Local energies for the Bose–Hubbard model on an open chain of three sites

The bonds ⟨ij⟩ are 1–2, 2–3. N bosons have H = −Σ t(bᵢ†bⱼ + bⱼ†bᵢ) + Σ U nᵢ(nᵢ − 1)/2. Enclose the lowest eigenvalue E₀ for
  (a) N = 4; t = 1; U = 8
  (b) N = 4; t = 1; U = 1
  (c) N = 4; t = 2; U = 1

Bounds are rounded outwards (lower ones down, upper ones up). Percentages come from the rounded numbers as printed.

(a) Use the symmetric wavefunction ψ of the N positions, labelled by the sites' occupations. A hop from a site with n bosons then carries a factor n. No off-diagonal element is positive, so by Perron–Frobenius some ground state is nonnegative and has every symmetry. Up to the site permutation (1 3), the amplitudes (with their weights) are ψ₁ on 400 (2), ψ₂ on 310 (8), ψ₃ on 301 (8), ψ₄ on 220 (12), ψ₅ on 211 (24), ψ₆ on 202 (6), ψ₇ on 130 (8), ψ₈ on 121 (12), ψ₉ on 040 (1). The weight w counts the configurations that share an amplitude, times N!/Π nᵢ!. H is symmetric for the squared norm Σ wψ², and ⟨H⟩ = Σ wψ(Hψ)/Σ wψ². On the amplitudes, H acts as
  (Hψ)₁ = 48ψ₁ − 4ψ₂
  (Hψ)₂ = −ψ₁ + 24ψ₂ − ψ₃ − 3ψ₄
  (Hψ)₃ = −ψ₂ + 24ψ₃ − 3ψ₅
  (Hψ)₄ = −2ψ₂ + 16ψ₄ − 2ψ₅ − 2ψ₇
  (Hψ)₅ = −ψ₃ − ψ₄ + 8ψ₅ − ψ₆ − 2ψ₈
  (Hψ)₆ = −4ψ₅ + 16ψ₆
  (Hψ)₇ = −3ψ₄ + 24ψ₇ − 3ψ₈ − ψ₉
  (Hψ)₈ = −4ψ₅ − 2ψ₇ + 8ψ₈
  (Hψ)₉ = −8ψ₇ + 48ψ₉
The row sums are 44, 19, 20, 10, 3, 12, 17, 2, 40, so E₀ ≥ 2 (Gershgorin).

For any positive ψ, the lowest level is a weighted average of the entry-by-entry ratios Hψ/ψ, as the overlap of ψ with that nonnegative ground state shows. So the least ratio is a lower bound (Barta), while ⟨H⟩ is an upper bound. ψ = (1, 1, 1, 1, 3, 1, 1, 4, 1) gives Hψ = (44, 19, 14, 6, 13, 4, 8, 18, 40), with ratios of about 44, 19, 14, 6, 4.33, 4, 8, 4.5, 40. The least gives E₀ ≥ 4, and ⟨H⟩ = (88 + 152 + 112 + 72 + 936 + 24 + 64 + 864 + 40)/(2 + 8 + 8 + 12 + 216 + 6 + 8 + 192 + 1) = 784/151 ≤ 5.1921.

ψ = (1, 1, 2, 3, 12, 5, 3, 16, 1) gives Hψ = (44, 12, 11, 16, 54, 32, 14, 74, 24), with ratios of about 44, 12, 5.5, 5.33, 4.5, 6.4, 4.67, 4.625, 24. The least gives E₀ ≥ 9/2 = 4.5, and ⟨H⟩ = (88 + 96 + 176 + 576 + 15552 + 960 + 336 + 14208 + 24)/(2 + 8 + 32 + 108 + 3456 + 150 + 72 + 3072 + 1) ≤ 4.6394.

Hence 4.5 ≤ E₀ ≤ 4.6394, a gap of 4.1% of the trial energy's depth below the best unsymmetrized configuration (at 8). Numerically (uncertified) E₀ ≈ 4.6156, so the lower bound has 83% of the slack.

(b) Now
  (Hψ)₁ = 6ψ₁ − 4ψ₂
  (Hψ)₂ = −ψ₁ + 3ψ₂ − ψ₃ − 3ψ₄
  (Hψ)₃ = −ψ₂ + 3ψ₃ − 3ψ₅
  (Hψ)₄ = −2ψ₂ + 2ψ₄ − 2ψ₅ − 2ψ₇
  (Hψ)₅ = −ψ₃ − ψ₄ + ψ₅ − ψ₆ − 2ψ₈
  (Hψ)₆ = −4ψ₅ + 2ψ₆
  (Hψ)₇ = −3ψ₄ + 3ψ₇ − 3ψ₈ − ψ₉
  (Hψ)₈ = −4ψ₅ − 2ψ₇ + ψ₈
  (Hψ)₉ = −8ψ₇ + 6ψ₉
The row sums are 2, −2, −1, −4, −4, −2, −4, −5, −2, so E₀ ≥ −5.

ψ = (1, 2, 2, 3, 3, 2, 4, 4, 4) gives Hψ = (−2, −6, −5, −12, −12, −8, −13, −16, −8), with ratios −2, −3, −2.5, −4, −4, −4, −3.25, −4, −2. The least gives E₀ ≥ −4, and ⟨H⟩ = (−4 − 96 − 80 − 432 − 864 − 96 − 416 − 768 − 32)/(2 + 32 + 32 + 108 + 216 + 24 + 128 + 192 + 16) = −1394/375 ≤ −3.7173.

ψ = (3, 7, 7, 12, 13, 9, 15, 17, 13) gives Hψ = (−10, −25, −25, −46, −49, −34, −55, −65, −42), with ratios of about −3.33, −3.57, −3.57, −3.83, −3.77, −3.78, −3.67, −3.82, −3.23. The least gives E₀ ≥ −23/6 ≥ −3.8334, and ⟨H⟩ = (−60 − 1400 − 1400 − 6624 − 15288 − 1836 − 6600 − 13260 − 546)/(18 + 392 + 392 + 1728 + 4056 + 486 + 1800 + 3468 + 169) ≤ −3.7584.

Hence −3.8334 ≤ E₀ ≤ −3.7584, a gap of 1.6% of the trial energy's depth below the best unsymmetrized configuration (at 1). Numerically E₀ ≈ −3.7598, so the lower bound has 98% of the slack.

(c) Now
  (Hψ)₁ = 6ψ₁ − 8ψ₂
  (Hψ)₂ = −2ψ₁ + 3ψ₂ − 2ψ₃ − 6ψ₄
  (Hψ)₃ = −2ψ₂ + 3ψ₃ − 6ψ₅
  (Hψ)₄ = −4ψ₂ + 2ψ₄ − 4ψ₅ − 4ψ₇
  (Hψ)₅ = −2ψ₃ − 2ψ₄ + ψ₅ − 2ψ₆ − 4ψ₈
  (Hψ)₆ = −8ψ₅ + 2ψ₆
  (Hψ)₇ = −6ψ₄ + 3ψ₇ − 6ψ₈ − 2ψ₉
  (Hψ)₈ = −8ψ₅ − 4ψ₇ + ψ₈
  (Hψ)₉ = −16ψ₇ + 6ψ₉
The row sums are −2, −7, −5, −10, −9, −6, −11, −11, −10, so E₀ ≥ −11.

ψ = (1, 2, 2, 3, 3, 2, 4, 4, 4) gives Hψ = (−10, −18, −16, −30, −27, −20, −38, −36, −40), with ratios −10, −9, −8, −10, −9, −10, −9.5, −9, −10. The least gives E₀ ≥ −10, and ⟨H⟩ = (−20 − 288 − 256 − 1080 − 1944 − 240 − 1216 − 1728 − 160)/(2 + 32 + 32 + 108 + 216 + 24 + 128 + 192 + 16) = −3466/375 ≤ −9.2426.

ψ = (5, 9, 8, 14, 13, 10, 18, 17, 19) gives Hψ = (−42, −83, −72, −132, −119, −84, −170, −159, −174), with ratios of about −8.4, −9.22, −9, −9.43, −9.15, −8.4, −9.44, −9.35, −9.16. The least gives E₀ ≥ −85/9 ≥ −9.4445, and ⟨H⟩ = (−420 − 5976 − 4608 − 22176 − 37128 − 5040 − 24480 − 32436 − 3306)/(50 + 648 + 512 + 2352 + 4056 + 600 + 2592 + 3468 + 361) ≤ −9.2608.

Hence −9.4445 ≤ E₀ ≤ −9.2608, a gap of 1.8% of the trial energy's depth below the best unsymmetrized configuration (at 1). Numerically E₀ ≈ −9.2671, so the lower bound has 97% of the slack.